Whole electrons as constraints: SnF⁺ as its bond stretches, (10e, 8o)

The bond length is set to r = 1.9, 3.2, 3.8 and 4.7 Å. At each point H is the Coulomb Hamiltonian of 10 electrons in the 8 active orbitals of a ¹A₁ CASSCF/def2-SVP (core potential on Sn) solution, with 10 inner orbitals (5 a₁, 1 a₂, 2 b₁, 2 b₂) kept full. This finite model is defined by its integrals in double precision, and its lower bounds say nothing about the continuum.

The active orbitals are rotated to diagonalize their Löwdin population on one side of the bond, A (Sn), assigned to A if that exceeds ½, and made natural within each side. At 4.7 Å, A has orbitals 1 and 2 of these (C2v labels), where outer means beyond the valence shells:
1 (a₁): Sn 5sσ
2 (a₁): Sn 5pσ
3 (a₁): F 2sσ
4 (b₁): F 2pπ
5 (b₂): F 2pπ
6 (a₁): F 2pσ
7 (b₁): outer F pπ
8 (b₂): outer F pπ

E(r) is H's lowest singlet eigenvalue, in millihartree (mEh) from −312.580 hartree, and the stretching energy is E(4.7 Å) − E(1.9 Å). Do the density-matrix lower bounds share out fractions of an electron, and what does it buy to forbid that?

Energy bounds are rounded outwards (lower ones down, upper ones up). The gaps and percentages that follow come from the printed numbers.

⟨H⟩ is linear in the one- and two-electron density matrices (the moments), so its minimum under conditions that every state obeys is a lower bound, here certified in interval arithmetic. The minimizing moments are called the optimum. With annihilators a, occupations n = a†a and their total N, ⟨B†B⟩ ≥ 0 for any linear combination B of monomials aa (D), a†a† (Q) or a†a (G). For aaa (T1) or a†aa (T2), the three-electron terms cancel in ⟨B†B + BB†⟩ ≥ 0. The moments are spin-invariant, and obey the sum rules ⟨X(N − 10)⟩ = ⟨XS_z⟩ = 0 for X = 1 or a†a.

A count K, meaning a sum of occupations with integer coefficients, has integer eigenvalues, so ⟨(K − j)(K − j − 1)⟩ ≥ 0 for every whole j. This cut is linear in the moments. It says that if ⟨K⟩ has the fractional part f, then K's variance is at least f(1 − f), where G only asks for 0.

Full CI gives a numerically exact trial state Ψ, and a stretching energy of 181.324 mEh. Each lower bound below is followed by its gap to the trial energy, as a share of that. N_A counts the active electrons on A, and is listed by its mean and variance (rounded and uncertified).
r | E ≤ | N_A in Ψ | E ≥ by DQG | its N_A | E ≥ by DQG+T1+T2 | its N_A
1.9 Å | −0.329 | 2.646, 0.386 | −3.02 (1.5%) | 2.646, 0.384 | −0.605 (0.15%) | 2.646, 0.386
3.2 Å | 166.756 | 2.914, 0.104 | 162.21 (2.5%) | 2.914, 0.102 | 166.612 (0.079%) | 2.913, 0.104
3.8 Å | 178.855 | 2.991, 0.015 | 174.90 (2.2%) | 2.990, 0.016 | 178.769 (0.047%) | 2.991, 0.015
4.7 Å | 180.995 | 3.000, 0.001 | 177.39 (2.0%) | 2.999, 0.002 | 180.914 (0.045%) | 3.000, 0.001
At 4.7 Å neither optimum clearly breaks the cut for N_A, but other counts can still be too sharp.

At 4.7 Å, Ψ has the leading weights |21222100⟩ 0.989, |21211111⟩ 0.0048, |21202120⟩ 0.0026, |21220102⟩ 0.0026 (digits are occupations), and the mean occupations 2.00, 1.00, 2.00, 1.99, 1.99, 1.00, 0.01, 0.01. The DQG optimum has 2.00, 1.00, 2.00, 1.98, 1.98, 1.02, 0.01, 0.01. A search over coefficients 0 and ±1 now adds, at first one at a time, cuts that are violated by over 0.001 (n with no arrow counts both spins). Each line describes the optimum under the cuts above it, only the first few are shown, and a sum marked ≈ was taken before rounding. From DQG, each line's cut is the best of up to six tried.

From DQG, where E ≥ 177.39:
K = n₃ + n₄ + n₇ has the mean 3.9890 and the variance 0.0080, below 0.9890×0.0110 = 0.0109 (in Ψ, 3.9999 and 0.0005). Imposing ⟨(K − 3)(K − 4)⟩ ≥ 0 gives E ≥ 177.42, with 0.8% of the gap closed.
K = n₃ + n₅ + n₈ has the mean 3.9900 and the variance 0.0063, below 0.9900×0.0100 = 0.0099 (in Ψ, 3.9999 and 0.0005). Imposing ⟨(K − 3)(K − 4)⟩ ≥ 0 gives E ≥ 177.52, with 3.6% of the gap closed so far.
K = n₂↑ + n₃↓ + n₄↑ + n₅↑ + n₆↑ + n₇↑ + n₈↑ − n₃↑ − n₄↓ − n₅↓ − n₆↓ − n₇↓ − n₈↓ has the mean 0.4995 and the variance 0.2488, below 0.4995×0.5005 = 0.2500 (in Ψ, 0.4999 and 0.2501). Imposing ⟨K(K − 1)⟩ ≥ 0 gives E ≥ 177.57, with 5.0% of the gap closed so far.
K = n₁↓ + n₂↓ + n₃↓ + n₆↓ − n₁↑ − n₃↑ − n₆↑ has the mean 0.4995 and the variance 0.2485, below 0.4995×0.5005 = 0.2500 (in Ψ, 0.4999 and 0.2506). Imposing ⟨K(K − 1)⟩ ≥ 0 gives E ≥ 177.61, with 6.1% of the gap closed so far.

At 3.2 Å, the orbitals are 1 [Sn 5sσ, a₁], 2 [Sn 5pσ, a₁], 3 [F 2sσ, a₁], 4 [F 2pπ, b₁], 5 [F 2pπ, b₂], 6 [F 2pσ, a₁], 7 [outer F pπ, b₁] and 8 [outer F pπ, b₂], with the first 2 on A. Ψ has the leading weights |21222100⟩ 0.879, |20222200⟩ 0.094, |22222000⟩ 0.0099, |21211111⟩ 0.0043, and the mean occupations 2.00, 0.92, 2.00, 1.99, 1.99, 1.09, 0.01, 0.01. The DQG optimum has 2.00, 0.92, 2.00, 1.98, 1.98, 1.11, 0.01, 0.01.

From DQG, where E ≥ 162.21:
K = n₃↑ + n₅ + n₈ − n₇↓ has the mean 2.9839 and the variance 0.0132, below 0.9839×0.0161 = 0.0158 (in Ψ, 2.9931 and 0.0077). Imposing ⟨(K − 2)(K − 3)⟩ ≥ 0 gives E ≥ 162.24, with 0.7% of the gap closed.
K = n₃ + n₄ + n₇ has the mean 3.9896 and the variance 0.0069, below 0.9896×0.0104 = 0.0103 (in Ψ, 3.9979 and 0.0028). Imposing ⟨(K − 3)(K − 4)⟩ ≥ 0 gives E ≥ 162.28, with 1.5% of the gap closed so far.
K = n₃ + n₅ + n₈ has the mean 3.9898 and the variance 0.0089, below 0.9898×0.0102 = 0.0101 (in Ψ, 3.9979 and 0.0028). Imposing ⟨(K − 3)(K − 4)⟩ ≥ 0 gives E ≥ 162.29, with 1.8% of the gap closed so far.
K = n₁↑ + n₂↑ + n₃↑ + n₆↑ − n₃↓ − n₆↓ has the mean 1.4572 and the variance 0.2471, below 0.4572×0.5428 = 0.2482 (in Ψ, 1.4571 and 0.2488). Imposing ⟨(K − 1)(K − 2)⟩ ≥ 0 gives E ≥ 162.32, with 2.4% of the gap closed so far.

The lower bounds after up to 19 such cuts each (at most 12 a round), with the share of each gap that the cut for N_A alone closes, and that all of them close (– if the search found none violated by over 0.001 at the start, or there was no gap):
r | DQG and cuts | N_A alone | all cuts | DQG+T1+T2 and cuts | N_A alone | all cuts
1.9 Å | −3.02 (1.5%) | – | – | −0.605 (0.15%) | – | –
3.2 Å | 162.32 (2.4%) | – | 2.4% | 166.612 (0.079%) | – | –
3.8 Å | 175.14 (2.0%) | – | 6.1% | 178.769 (0.047%) | – | –
4.7 Å | 177.61 (1.9%) | – | 6.1% | 180.914 (0.045%) | – | –

At 4.7 Å, DQG with cuts (4.9 s, the whole search included) is still looser than DQG+T1+T2 without (2.3 s). In this orbital space the stretching energy is at least 177.39 − (−0.329) = 177.719 mEh by DQG, and at least 180.914 − (−0.329) = 181.243 by DQG+T1+T2.